Is there a bond in the 2sσg state of Be₂⁷⁺?

An electron in ℝ³ has H = −½Δ − 4/r_A − 4/r_B in atomic units, with A and B fixed R apart. In ξ = (r_A+r_B)/R and η = (r_B−r_A)/R, the level that becomes 2s in the united atom, 2sσg, has axial angular momentum m = 0, one node in ξ and no node in η. With its energy E(R), does W = E + 16/R have a well, or dip under its limit at infinite R?

Bounds are rounded outwards (lower ones down, upper ones up), with distances after "good to" rounded up. The percentage and the limit on t come from the printed numbers, and are rounded down.

At large R, 2sσg becomes the symmetric pair of n = 2 parabolic states with n₁ = 1, n₂ = 0, at −2. There W ≈ −2 + 12/R + 3/R² − 3/(2R³) (uncertified), which repels at long range through the charges 4 and 3 of the fragments.

With E = −2p²/R², 2r_Ar_B(H−E) is the sum of X = −∂(ξ²−1)∂ + p²(ξ²−1) − 8Rξ on ξ > 1 and Y = −∂(1−η²)∂ + p²(1−η²) on |η| < 1. X's second eigenvalue α and Y's lowest β grow with p and cancel at the level, so 2sσg lies above a trial energy exactly when α + β > 0 there. On Laguerre and Legendre series, X and Y are diagonal plus a sum of squares. Dropping the squares beyond a cut gives exact floors under α and β, and zeroing the coefficients beyond it gives ceilings. At R = 34, cuts at N Laguerre and L Legendre terms of the right parity give:
N | L | W ≥ | W ≤ | above −2?
3 | 5 | −2.205 | −1.451 | undecided
3 | 6 | −1.905 | −1.568 | yes
3 | 7 | −1.728 | −1.621 | yes
3 | 8 | −1.664 | −1.638 | yes
3 | 9 | −1.649 | −1.643 | yes
3 | 10 | −1.646 | −1.644 | yes

By the virial theorem the product RE falls as R grows, with slope −⟨−½Δ⟩. So a floor under E at R keeps W ≥ −2 inwards as far as (RE + 16)/(−2). From R = 40:
E(40) ≥ −2.1, so RW ≥ 40×(−2.1) + 16 = −68, good to 34.
E(34) ≥ −2.12, so RW ≥ 34×(−2.12) + 16 = −56.08, good to 28.1.
E(28.1) ≥ −2.14, so RW ≥ 28.1×(−2.14) + 16 = −44.134, good to 22.1.
E(22.1) ≥ −2.18, so RW ≥ 22.1×(−2.18) + 16 = −32.178, good to 16.1.
E(16.1) ≥ −2.24, so RW ≥ 16.1×(−2.24) + 16 = −20.064, good to 10.1.
E(10.1) ≥ −2.37, so RW ≥ 10.1×(−2.37) + 16 = −7.937, good to 4.
E(4) ≥ −2.85, so RW ≥ 4×(−2.85) + 16 = 4.6, which isn't negative.
These 7 steps (20 ms) prove W ≥ −2 for all R ≤ 40. They exclude neither a well above −2 nor one beyond 40. The 12/R alone would allow steps of 12/2 ≈ 6; the first is 6, and the shortest but the last 5.9.

At R = 34, E ≤ −2.1150 lies at least 0.115 under −2, which is at least 24.4% of the repulsion 16/34. Multiplying both charges by t and dividing R by t multiplies E by t² and the repulsion by t³, so 2sσg would dip under its limit for t < 0.244.